An exciton in an anisotropic sheet

The reduced masses along x and y are 1 and 5. In effective atomic units H = ½p_x² + 0.1p_y² − 1/r. Enclose E, the second level with even parity under x → −x and even parity under y → −y, in the 2D continuum.

Bounds are rounded outwards (lower ones down, upper ones up), and each ε up to which W ≥ 0 is proved is rounded down. Gaps and percentages come from the printed numbers.

Lowering every inverse mass to 0.2 leaves a Coulomb level with n = 3/2, so E ≥ −1/(2·0.2·1.5²) ≥ −1.1112.

To prove E ≥ ε, show that H − ε has at most one negative eigenvalue. For a share t of the kinetic energy, write H − ε = [t(p² + λ²)/2 − 1/r] + W. The bracket is diagonal in the Sturmians, which are Coulomb functions with the common exponent λ and ⟨1/r⟩ = 1. Its entries are tλn − 1, with n = radial nodes + |m| + ½, so only the first few are negative. W is a sum of squares ‖Xψ‖². Projecting each Xψ on a few Sturmians can only lower it, and leaves a finite matrix (Bazley–Fox).

Take t = 0.2, λ = 2.55 and ε = −0.6503, so that W = 0.4p_x² + 0.00005. Drop the last term, which is positive. Let c₁ to c₁₂ be ψ's coefficients on (n, abs(m)) = (1/2, 0), (3/2, 0), (5/2, 0), (5/2, 2), (7/2, 0), (7/2, 2), (9/2, 0), (9/2, 2), (9/2, 4), (11/2, 0), (11/2, 2), (11/2, 4). The bracket is nonnegative on all others, and on these it gives
  −0.745c₁² − 0.235c₂² + 0.275c₃² + 0.275c₄² + 0.785c₅² + 0.785c₆² + 1.295c₇² + 1.295c₈² + 1.295c₉² + 1.805c₁₀² + 1.805c₁₁² + 1.805c₁₂².
Projected on n ≤ 9/2, the term in p_x² adds
  0.23800(c₁ + (6/7)c₂ − (5/14)c₃ − (25√3/28)c₄ − (1/2)c₅ − (√15/4)c₆ − (9/14)c₇ − (9√5/28)c₈ − (5/14)c₁₀ − (√105/28)c₁₁)²
  + 0.43714(c₂ + (3/4)c₃ + (√3/8)c₄ − (7/12)c₅ − (7√15/24)c₆ − (3/4)c₇ − (3√5/8)c₈ − (5/12)c₁₀ − (√105/24)c₁₁)²
  + 0.57375(c₃ + (√3/6)c₄ + (5/9)c₅ + (√15/18)c₆ − c₇ − (√5/2)c₈ − (5/9)c₁₀ − (√105/18)c₁₁)²
  + 0.61473(c₄ + (7√5/45)c₆ − (√15/15)c₈ − (2√105/15)c₉ − (√35/45)c₁₁ − (2√105/45)c₁₂)²
  + 0.56667(c₅ + (√15/10)c₆ − c₁₀ − (√105/10)c₁₁)²
  + 0.59500(c₆ − (√7/7)c₁₁ − (2√21/7)c₁₂)².
The sum has the diagonal −0.507, 0.377, 1.12, 1.53, 1.74, 2.35, 2.21, 2.48, 2.44, 2.66, 2.79, 2.95. Eliminating c₁₂ down to c₁ gives the pivots 2.95, 2.76, 2.38, 2.39, 2.28, 1.74, 1.94, 1.32, 1.15, 0.613, 0.0017, −2.77. With only one negative pivot, E ≥ −0.6503.

Now every square is projected on n ≤ N + 1 and abs(m) ≤ max abs(m) + 1. The upper bound is Rayleigh–Ritz's on n ≤ N, with its own λ, and both are checked in interval arithmetic.
N | max abs(m) | functions | λ | t | lower | upper | gap/binding | seconds, given λ
3/2 | 1 | 2 | 2.8 | 0.2 | −0.79 | −0.37 | 0.79 | 0.06
5/2 | 2 | 4 | 2.7 | 0.2 | −0.73 | −0.42 | 0.58 | 0.06
9/2 | 4 | 9 | 2.7 | 0.17 | −0.65 | −0.501 | 0.28 | 0.05
13/2 | 6 | 16 | 2.7 | 0.16 | −0.590 | −0.522 | 0.13 | 0.06
19/2 | 9 | 30 | 2.7 | 0.15 | −0.561 | −0.5305 | 0.057 | 0.06
27/2 | 10 | 54 | 2.7 | 0.15 | −0.547 | −0.5323 | 0.028 | 0.05
39/2 | 12 | 98 | 2.7 | 0.14 | −0.5399 | −0.5329 | 0.013 | 0.1
55/2 | 15 | 168 | 2.7 | 0.14 | −0.5365 | −0.53311 | 0.0064 | 0.1
79/2 | 19 | 310 | 2.7 | 0.14 | −0.5348 | −0.53317 | 0.0031 | 0.3
111/2 | 24 | 572 | 2.7 | 0.14 | −0.53398 | −0.53318 | 0.0015 | 1
The binding energy obeys 0.53318 ≤ −E ≤ 0.53398, and relative gaps use its lower end. The earlier lower bounds fall short of the best upper one by 108% (heaviest mass) and 22% (the worked projection).

At N = 79/2 and ε = −0.5348, W = 0.43p_x² + 0.03p_y² + 0.0245. Without the term in p_x², the bound is −1.34; without p_y², the bound is −0.66.

Keeping only the lowest angular momenta, at N = 79/2 and the same λ, with t searched afresh:
max abs(m) | its weight in ψ at N = 111/2 (uncertified) | lower | upper
0 | 0.9144 | −0.65 | −0.37
2 | 0.0738 | −0.556 | −0.498
4 | 0.0101 | −0.5381 | −0.5274
6 | 0.0014 | −0.5353 | −0.5323
8 | 1.8e-4 | −0.5349 | −0.53305

At N = 79/2 and λ = 2.7, a small t leaves more Sturmians with tλn < 1, and a large t makes W ≥ 0 fail sooner:
t | 1/(tλ) | W ≥ 0 is proved up to ε = | lower
0.01 | 37.0 | −0.0365 | none found
0.04 | 9.26 | −0.1458 | −0.5429
0.08 | 4.63 | −0.2916 | −0.5366
0.14 | 2.65 | −0.5103 | −0.5348
0.17 | 2.18 | −0.6197 | −0.6197

The best Ritz function's moments (uncertified) are ⟨1/r⟩ ≈ 1.07, ⟨x²⟩ ≈ 1.55, ⟨y²⟩ ≈ 1.06, ⟨p_x²⟩ ≈ 0.460 and ⟨p_y²⟩ ≈ 3.03.

Other levels, bounded the same way:
sector | level | lower | upper | level − E ≥ | ≤
even in x, odd in y | 1 | −0.68359 | −0.68358 | −0.15041 | −0.14960
odd in x, even in y | 1 | −0.30861 | −0.30859 | 0.22457 | 0.22539
odd in x, odd in y | 1 | −0.15855 | −0.15854 | 0.37463 | 0.37544
even in x, even in y | 1 | −4.2011 | −4.1981 | −3.6680 | −3.6641

Varying the mass along y:
mass along y | binding at least | at most
1.5 | 0.27369 | 0.27383
3.5 | 0.43560 | 0.43625
5 | 0.53318 | 0.53398
7 | 0.6455 | 0.6468